Spectral gap of a quantum graph with eight vertices and 14 wires

The wires are AB, AC, AD, AE, BD, BH, CD, CE, CF, DF, EG, EH, FG, GH of length 1. The Hamiltonian is −d²/dx², with ψ continuous and outgoing slopes that add up to zero at each vertex, so λ₁ = 0. Bound the gap λ₂. Does deleting a wire raise it or lower it?

Bounds are rounded outwards (lower ones down, upper ones up). Percentages and ratios come from the printed bounds.

No single cut disconnects the graph, so rearrangement compares it with a ring of the same length 14: λ₂ ≥ π²/49 ≥ 0.201.

From above, take ψ linear on each wire, with A = −3, B = −1, C = −3, D = −5, E = 4, F = −1, G = 7, H = 7.

wire | ℓ | ∫ψ′² | ∫ψ | ∫ψ²
AB | 1 | 4 | −2 | 13/3
AC | 1 | 0 | −3 | 9
AD | 1 | 4 | −4 | 49/3
AE | 1 | 49 | 1/2 | 13/3
BD | 1 | 16 | −3 | 31/3
BH | 1 | 64 | 3 | 43/3
CD | 1 | 4 | −4 | 49/3
CE | 1 | 49 | 1/2 | 13/3
CF | 1 | 4 | −2 | 13/3
DF | 1 | 16 | −3 | 31/3
EG | 1 | 9 | 11/2 | 31
EH | 1 | 9 | 11/2 | 31
FG | 1 | 64 | 3 | 43/3
GH | 1 | 0 | 7 | 49
all | 14 | 292 | 4 | 658/3

With its mean removed, λ₂ ≤ 292/(658/3 − 4²/14) = 3066/2291 ≤ 1.339.

On all such functions, ∫ψ′² − 1.32∫ψ² has the diagonal (2.24, 1.68, 2.24, 2.24, 2.24, 1.68, 1.68, 1.68) and the off-diagonals −1.22 for ℓ = 1. Of its pivots 2.24, 1.02, 1.14, −10.4, 2.92, 1.94, 0.876, 0.083, one is negative, so these functions' gap exceeds 1.32. The rest of a general ψ vanishes at the vertices, adds its energy without a cross term, and costs at least π². By Cauchy–Schwarz, 1/λ₂ ≤ 1/1.32 + 1/π², so λ₂ ≥ 1.164. Dividing the wires into equal elements, the same two arguments give:

length | nodes | lower | upper | width/upper | time
1 | 8 | 1.17 | 1.34 | 13% | <1 ms
1/2 | 22 | 1.204 | 1.243 | 3.1% | 2 ms
1/4 | 50 | 1.2096 | 1.2190 | 0.77% | 2 ms
1/8 | 106 | 1.2108 | 1.2133 | 0.21% | 7 ms

On a wire of length ℓ, a solution of energy k² is fixed by its end values, which allows an exact count. The number of levels below k² is Σ⌊kℓ/π⌋ plus the number of negative Gaussian pivots of the vertex matrix with diagonal Σ cot kℓ and off-diagonals −1/sin kℓ.

Here every kℓ is below π, so only the pivots count.

k | pivots, A to H | count
1.1005 | 2.03, 0.906, 0.992, −10.6, 2.62, 1.74, 0.765, 0.0011 | 1
1.1006 | 2.03, 0.906, 0.991, −10.6, 2.62, 1.74, 0.764, −7.6×10⁻⁵ | 2

The count alone gives 1.21110 ≤ λ₂ ≤ 1.21133, and its lower bound is 6.0 times the first one.

Deleting a wire removes both a connection and some length. The same count is repeated for each wire.

deleted | trial ψ at its vertices | new λ₂ ≥ | new λ₂ ≤ | change of midpoint
BH | −1, 7 | 0.79828 | 0.79829 | −34%
FG | −1, 7 | 0.79828 | 0.79829 | −34%
AE | −3, 4 | 0.92889 | 0.92890 | −23%
CE | −3, 4 | 0.92889 | 0.92890 | −23%
BD | −1, −5 | 1.0187 | 1.0188 | −16%
DF | −5, −1 | 1.0187 | 1.0188 | −16%
EG | 4, 7 | 1.2203 | 1.2204 | +0.75%
EH | 4, 7 | 1.2203 | 1.2204 | +0.75%
AB | −3, −1 | 1.1484 | 1.1485 | −5.2%
AD | −3, −5 | 1.2476 | 1.2477 | +3.0%
CD | −3, −5 | 1.2476 | 1.2477 | +3.0%
CF | −3, −1 | 1.1484 | 1.1485 | −5.2%
AC | −3, −3 | 1.2660 | 1.2661 | +4.5%
GH | 7, 7 | 1.1692 | 1.1693 | −3.5%

Among these, the largest rise is 4.5%, for AC, and the largest fall is 34%, for BH or FG.